The magnetization curve of the spin-3/2 Heisenberg chain with single-ion anisotropy

Each site n ∈ ℤ has a spin Sₙ of length 3/2 (ħ = 1), and

H = H₀ − h Sᶻ_total, with H₀ = Σₙ [Sₙ·Sₙ₊₁ − (Sᶻₙ)²].

Bound M, the ground state's Sᶻ per site, for h ≥ 0.

Bounds on energies, M and h are rounded outwards (lower ones down, upper ones up). Widths come from the printed bounds.

Let e(h) be the ground-state energy per site. At h = 2.4, the translates of

K = 0.25 S₁·S₂ + 0.5 S₂·S₃ + 0.25 S₃·S₄ − 0.5 (Sᶻ₂)² − 0.5 (Sᶻ₃)² − 0.25 Sᶻ₁ − 0.95 Sᶻ₂ − 0.95 Sᶻ₃ − 0.25 Sᶻ₄

add up to H. The lowest sectors of K begin at −4.8371 for total Sᶻ = 0 (44 states), −4.821 for 1 (40), −4.770 for 2 (31) and −4.623 for 3 (20). So e(2.4) ≥ −4.838.

Below, L ≤ e comes in the same way from clusters of up to six spins, with optimized weights. These are separate certificates, which are not printed, and L(2.4) = −4.786 improves on the bound from K. A matrix-product state with ⟨H₀⟩ ≤ ε and magnetization m (both rounded safely) gives e ≤ U = ε − hm, rounded up. Reversing all spins shows that M ≥ 0 for h > 0. A ground state at h is a trial state at h′, so (h′ − h)M ≤ U(h) − L(h′), and the best h′ on each side gives the last column. A cluster certificate proves M = 1.5 for h > 4.001.

h | ε | m | U | L | proved M
0 | −4.7649 | 0 | −4.7649 | −4.7669 | within ±0.0053
0.4 | −4.7649 | 0 | −4.7649 | −4.7674 | 0 to 0.0087
0.8 | −4.7649 | 0 | −4.7649 | −4.7691 | 0 to 0.014
1.2 | −4.7649 | 0 | −4.7649 | −4.7718 | 0 to 0.018
1.6 | −4.7649 | 0 | −4.7649 | −4.776 | 0 to 0.027
2 | −4.7649 | 0 | −4.7649 | −4.781 | 0 to 0.053
2.4 | −4.7649 | 0 | −4.7649 | −4.786 | 0 to 0.15
2.8 | −4.2839 | 0.174 | −4.7711 | −4.823 | 0.001 to 0.78
3.2 | −2.2457 | 0.8789 | −5.0581 | −5.081 | 0.58 to 1.08
3.6 | −1.2168 | 1.1814 | −5.4698 | −5.488 | 0.97 to 1.33
4 | 0.00001 | 1.5 | −5.99999 | −6.00001 | 1.27 to 1.5
4.4 | 0 | 1.5 | −6.6 | −6.6 | 1.5

The trial energy −4.7649 exceeds L(2.4) by at most 0.0211, so M ≤ 0.0211/(2.4 − h) below 2.4. For 0 < h ≤ 1.8, this keeps M within 0 to 0.036. The trial state at h = 0 has, averaged over n, ⟨Sₙ·Sₙ₊₁⟩ = −2.647 and ⟨(Sᶻₙ)²⟩ = 2.118.

At h = 1.2, the rows 0 and 2.4 give (−4.7669 + 4.7649)/1.2 ≤ M ≤ (−4.7649 + 4.786)/1.2. That interval depends on the cluster as follows. The row S₁…S₄ beats the −4.838 of K on the same cluster, because K has simple weights in place of the optimal ones.

cluster | L(0) | L(2.4) | M(1.2) | width, as a part of saturation | time
S₁S₂ | −5.303 | −5.303 | 0 to 0.45 | 30% | 0.04 s
S₁S₂S₃ | −4.795 | −4.924 | 0 to 0.14 | 9.3% | 0.1 s
S₁…S₄ | −4.786 | −4.819 | 0 to 0.046 | 3.1% | 0.6 s
S₁…S₅ | −4.7676 | −4.8 | 0 to 0.030 | 2.0% | 1 s
up to 6 spins | −4.7669 | −4.786 | 0 to 0.018 | 1.2% | 7 s

The rounded table can't prove an exactly flat plateau, but it limits how wide one can be. A state of magnetization M has ⟨H₀⟩ ≥ L + hM for every row of the first table. To be a ground state it must lie at or below every trial energy, which is possible only between the fields listed here for chosen values of M.

M | ⟨H₀⟩ ≥ | lowest h | highest h
0 | −4.7669 | 0 | (−4.2839 + 4.7669)/0.174 ≤ 2.78
1/2 | −3.423 | (−3.423 + 4.7649)/0.5 ≥ 2.68 | (−2.2457 + 3.423)/(0.8789 − 0.5) ≤ 3.11
1 | −1.881 | (−1.881 + 2.2457)/(1 − 0.8789) ≥ 3.01 | (−1.2168 + 1.881)/(1.1814 − 1) ≤ 3.67